3-state Potts model on the three-layer fcc(111) film, with J₁, J₁′, J₁″ and J₃

The infinite three-layer fcc(111) film consists of the integer points (x, y, z) with x − y ≡ z mod 3 and z = 0, 2 (type A) or 1 (type B), with metric R² = x² + xy + y² + 2z². Each site has one of 3 colours s, and H = Σ J δ(sᵢ, sⱼ), counting each pair once, with couplings labelled by symmetry class.

class | R² | example | pairs per site
1 | 3 | (0,0,0) to (1,1,0), A–A | 2
1′ | 3 | (0,0,0) to (1,0,1), A–B | 2
1″ | 3 | (1,0,1) to (0,2,1), B–B | 1
3 | 9 | (0,0,0) to (2,1,1), A–B | 4

Bound the ground-state energy per site, E₀, for (J₁, J₁′, J₁″, J₃) = (5, −2, 5, −2), (6, 5, 1, 1) and (5, 4, −2, 1).

With spatial averages P = ⟨δ(sᵢ, sⱼ)⟩, the energy per site is E = 2J₁P₁ + 2J₁′P₁′ + J₁″P₁″ + 4J₃P₃. An inequality that holds in every state of a small cluster can be averaged over all the cluster's symmetry images. That makes it a linear constraint on these moments in any configuration, periodic or not. Below, a, b, c, … are the values on a cluster's sites, in order, and brackets give the classes of their pairs. Each step adds a constraint that the last optimum violates, and minimizes E again. The steps were picked from a wider search, with the final certificate known.

For (5, −2, 5, −2), E = 10P₁ − 4P₁′ + 5P₁″ − 8P₃. Term by term, E ≥ −12 at the moments (P₁, P₁′, P₁″, P₃) = (0, 1, 0, 1).
On the triangle a (−2,1,0), b (1,0,1), c (0,2,1) [bc in class 1″; ab, ac in 3], weights −1, 1, 1 give ⟨Σ N²⟩ = 3 + 2P₁″ − 4P₃ ≥ 1, or L₁ = 1 + P₁″ − 2P₃ ≥ 0. Here N is the total weight of the sites of one colour, and 3 integers with a given sum have the least Σ N² when as equal as possible. It was −1 at the last optimum; now linear programming gives E ≥ −8 at (0, 1, 0, 1/2).
On the equilateral triangle a (0,0,0), b (1,1,0), c (1,0,1) [ab in 1; ac, bc in 1′], weights 1, 1, −1 give ⟨Σ N²⟩ = 3 + 2P₁ − 4P₁′ ≥ 1, or L₂ = 1 + P₁ − 2P₁′ ≥ 0. It was −1; now E ≥ −6 at (0, 1/2, 0, 1/2).
On the tetrahedron a (0,0,0), b (1,1,0), c (−1,2,0), d (0,−1,1) [ab, ac, bc in 1; ad in 1′; bd, cd in 3], weights 1, 1, 1, −1 give ⟨Σ N²⟩ = 4 + 6P₁ − 2P₁′ − 4P₃ ≥ 1+1, or L₃ = 1 + 3P₁ − P₁′ − 2P₃ ≥ 0. It was −1/2; now E ≥ −22/5 at (1/5, 3/5, 0, 1/2).
On (0,0,0), (0,−1,1), (1,0,1) [ab, ac in 1′; bc in 1″], weights −1, 1, 1 give ⟨Σ N²⟩ = 3 − 4P₁′ + 2P₁″ ≥ 1, or L₄ = 1 − 2P₁′ + P₁″ ≥ 0. It was −1/5; now E ≥ −13/3 at (1/6, 1/2, 0, 1/2).
On the tetrahedron a (0,0,0), b (3,−1,1), c (1,0,1), d (2,1,1) [ac in 1′; bc, bd, cd in 1″; ab, ad in 3], weights −1, 1, 1, 1 give ⟨Σ N²⟩ = 4 − 2P₁′ + 6P₁″ − 4P₃ ≥ 1+1, or L₅ = 1 − P₁′ + 3P₁″ − 2P₃ ≥ 0. It was −1/2; now E ≥ −4 at (0, 1/2, 0, 1/4).
The certificate is E + 4 = (10/3)L₃ + (2/3)L₅ + 3P₁″, in which no term is negative. From above, a search of periodic cells suggests colour 1 where 3x + z ≡ 0, 2, 7 mod 9; colour 2 for 1, 3, 5; otherwise colour 3 (9-site cell). Per cell 0 of 18, 6 of 18, 0 of 9 and 12 of 36 pairs are alike, and the moments are (0, 1/3, 0, 1/3), so E₀ = −4.
Relative to the ordering energy (a uniformly random configuration’s energy minus this one’s), 1 + 4 = 5, the gap went 160%, 80%, 40%, 8.0%, 6.7%, 0, and dropping one constraint reopens it to 35% (L₃) or 6.7% (L₅). The simpler choice of colour 1 where x + y + z ≡ 0 mod 2; otherwise colour 2 (6-site cell) has moments (1/3, 2/3, 1/3, 2/3), so the certificate's nonzero term is P₁″ = 1/3, and it lies 3·(1/3) = 1 above the lower bound.

For (6, 5, 1, 1), E = 12P₁ + 10P₁′ + P₁″ + 4P₃. With L₁ to L₅, E ≥ 0 at (0, 0, 0, 0).
On the regular tetrahedron a (2,−1,0), b (0,0,0), c (1,1,0), d (1,0,1) [ab, ac, bc in 1; ad, bd, cd in 1′], unit weights give ⟨Σ N²⟩ = 4 + 6P₁ + 6P₁′ ≥ 4+1+1, or L₆ = −1 + 3P₁ + 3P₁′ ≥ 0. It was −1; now E ≥ 10/3 at (0, 1/3, 0, 0).
On the sites of L₃, unit weights give ⟨Σ N²⟩ = 4 + 6P₁ + 2P₁′ + 4P₃ ≥ 4+1+1, or L₇ = −1 + 3P₁ + P₁′ + 2P₃ ≥ 0. It was −2/3; now E ≥ 4 at (1/3, 0, 0, 0).
On the rhombus a (0,0,0), b (1,1,0), c (0,−1,1), d (1,0,1) [ab in 1; ac, ad, bd in 1′; cd in 1″; bc in 3], unit weights give ⟨Σ N²⟩ = 4 + 2P₁ + 6P₁′ + 2P₁″ + 2P₃ ≥ 4+1+1, or L₈ = −1 + P₁ + 3P₁′ + P₁″ + P₃ ≥ 0. It was −2/3; now E ≥ 40/9 at (1/9, 2/9, 0, 2/9).
On the sites of L₅, unit weights give ⟨Σ N²⟩ = 4 + 2P₁′ + 6P₁″ + 4P₃ ≥ 4+1+1, or L₉ = −1 + P₁′ + 3P₁″ + 2P₃ ≥ 0. It was −1/3; now E ≥ 9/2 at (1/6, 1/6, 1/6, 1/6).
The certificate is E − 9/2 = (9/4)L₆ + (19/12)L₇ + (1/2)L₈ + (1/6)L₉. Take colour 1 at (0,0,0), (0,2,1), (2,0,2); colour 2 at (1,1,0), (1,0,1), (1,3,1), (1,2,2); otherwise colour 3, with periods (2,2,0), (−2,4,0) (12-site cell). Per cell 4 of 24, 4 of 24, 2 of 12 and 8 of 48 pairs are alike, which matches the optimum, so E₀ = 9/2.
Relative to the ordering energy, 9 − 9/2 = 9/2, the gap went 100%, 26%, 11%, 1.2%, 0, and dropping one constraint reopens it to 44% (L₆), 21% (L₇), 3.7% (L₈) or 1.2% (L₉). In this structure (1,4,0) and (1,5,2) and their periodic copies can each change at no cost, and no two share a term, so the residual entropy is at least (1/6) ln 3 per site.

For (5, 4, −2, 1), E = 10P₁ + 8P₁′ − 2P₁″ + 4P₃. With L₁ to L₉, E ≥ 4/3 at (1/3, 0, 1, 0).
The certificate is E − 4/3 = (7/3)L₆ + L₇ + 2(1 − P₁″) + 2P₃. Take colour 1 where x − y ≡ 0, 2 mod 6; colour 2 for 1, 4; otherwise colour 3 (6-site cell). Per cell 4 of 12, 0 of 12, 6 of 6 and 0 of 24 pairs are alike, which matches the optimum, so E₀ = 4/3.
Relative to the ordering energy, 20/3 − 4/3 = 16/3, dropping one constraint reopens the gap to 25% (L₆) or 13% (L₇). For general couplings the multipliers are (3J₁′ − J₁)/3 on L₆, J₁ − J₁′ on L₇, −J₁″ on (1 − P₁″) and 2J₁′ + 4J₃ − 2J₁ on P₃. Varying J₃ alone, the proof holds for J₃ ≥ 1/2. Below 1/2 the structure is beaten by colour 1 where 3x + z ≡ 0, 8 mod 9; colour 2 for 2, 6; otherwise colour 3 (9-site cell), with moments (0, 1/3, 1, 1/3).

The searches whose results were kept took 0.3 s.